An electron in a fourfold-symmetric island with 13 facets

In nm, the crystal is cut out by z ≥ 0, x ≤ 4, x + y ≤ 5 and 2x + z ≤ 9, with their images under x → −x, y → −y and x ↔ y. Bound the lowest eigenvalue λ of the continuum −∇² with hard walls, and the confinement energy 38.1λ/m meV for an effective mass of m = 0.067 electron masses.

Bounds are rounded outwards (lower ones down, upper ones up). Gaps, percentages and energies in meV come from the printed bounds.

facet | copies | corners | area | distance from (0, 0, 3) | copies×area/distance
z = 0 | 1 | (−4, −1, 0), (−1, −4, 0), (1, −4, 0), (4, −1, 0), (4, 1, 0), (1, 4, 0), (−1, 4, 0), (−4, 1, 0) | 46 | 3 | 46/3
x = 4 | 4 | (4, −1, 0), (4, 1, 0), (4, 1, 1), (4, −1, 1) | 2 | 4 | 2
x + y = 5 | 4 | (4, 1, 1), (4, 1, 0), (1, 4, 0), (1, 4, 1), (5/2, 5/2, 4) | 15√2/2 | 5√2/2 | 12
2x + z = 9 | 4 | (4, −1, 1), (4, 1, 1), (5/2, 5/2, 4), (0, 0, 9), (5/2, −5/2, 4) | 23√5/2 | 6√5/5 | 115/3

The volume is 46 + 32/3 + 50 + 92 = 596/3, and a ball of that volume has a lower level (Faber–Krahn), so λ ≥ 0.7532. A trial state that is constant on scaled copies of the surface gives λ ≤ π²Σ(area/distance)/(3×volume) ≈ π²×67.667/(3×198.67), at most 1.121.

The section at height z has the area S = 46 for 0 ≤ z ≤ 1, 49 − 2z − z² for 1 ≤ z ≤ 4 and 81 − 18z + z² for 4 ≤ z ≤ 9. By Faber–Krahn in the plane it costs at least V = (2.4048255…)²π/S, so the lowest level of −f″ + Vf is a lower bound. With each slab's least V, integrate −f″ + Vf = 0.791f downwards from f(9) = 0:

down to z | largest S | V ≥ | −f′/f
8.5 | 0.2500 | 72.6 | 8.48
8 | 1.000 | 18.1 | 4.20
7.5 | 2.250 | 8.07 | 2.78
7 | 4.000 | 4.54 | 2.04
6.5 | 6.250 | 2.90 | 1.57
6 | 9.000 | 2.01 | 1.24
5.5 | 12.25 | 1.48 | 0.987
5 | 16.00 | 1.13 | 0.778
4.5 | 20.25 | 0.897 | 0.600
4 | 25.00 | 0.726 | 0.436
3.5 | 29.75 | 0.610 | 0.281
3 | 34.00 | 0.534 | 0.131
2.5 | 37.75 | 0.481 | −0.026
2 | 41.00 | 0.443 | −0.208
1.5 | 43.75 | 0.415 | −0.451
1 | 46.00 | 0.394 | −0.855
0.5 | 46.00 | 0.394 | −1.90
0 | 46.00 | 0.394 | −133

With no node, λ ≥ 0.791. Among states even under x → −x and y → −y, Liu's Crouzeix–Raviart bound (13294 faces) puts the first two levels above 0.814 and 1.49. Given the second, Lehmann–Goerisch turns each Ritz upper bound into a lower one, here with polynomials on 104 tetrahedra:

degree | functions | lower | upper | gap/upper | time
2 | 127 | 0.861 | 0.905 | 4.9% | 20 ms
3 | 440 | 0.8856 | 0.8874 | 0.20% | 50 ms
4 | 1058 | 0.88661 | 0.88676 | 0.017% | 0.1 s
6 | 3625 | 0.886698 | 0.886713 | 0.0017% | 0.8 s

With 0.886698 ≤ λ ≤ 0.886713, the energy is 504.226 to 504.236 meV, of which Faber–Krahn proves 85% and the slices 89%. The lowest level that is odd under x → −x lies in [1.7055, 1.7068], by the same method, so it is 465.60 to 466.36 meV higher.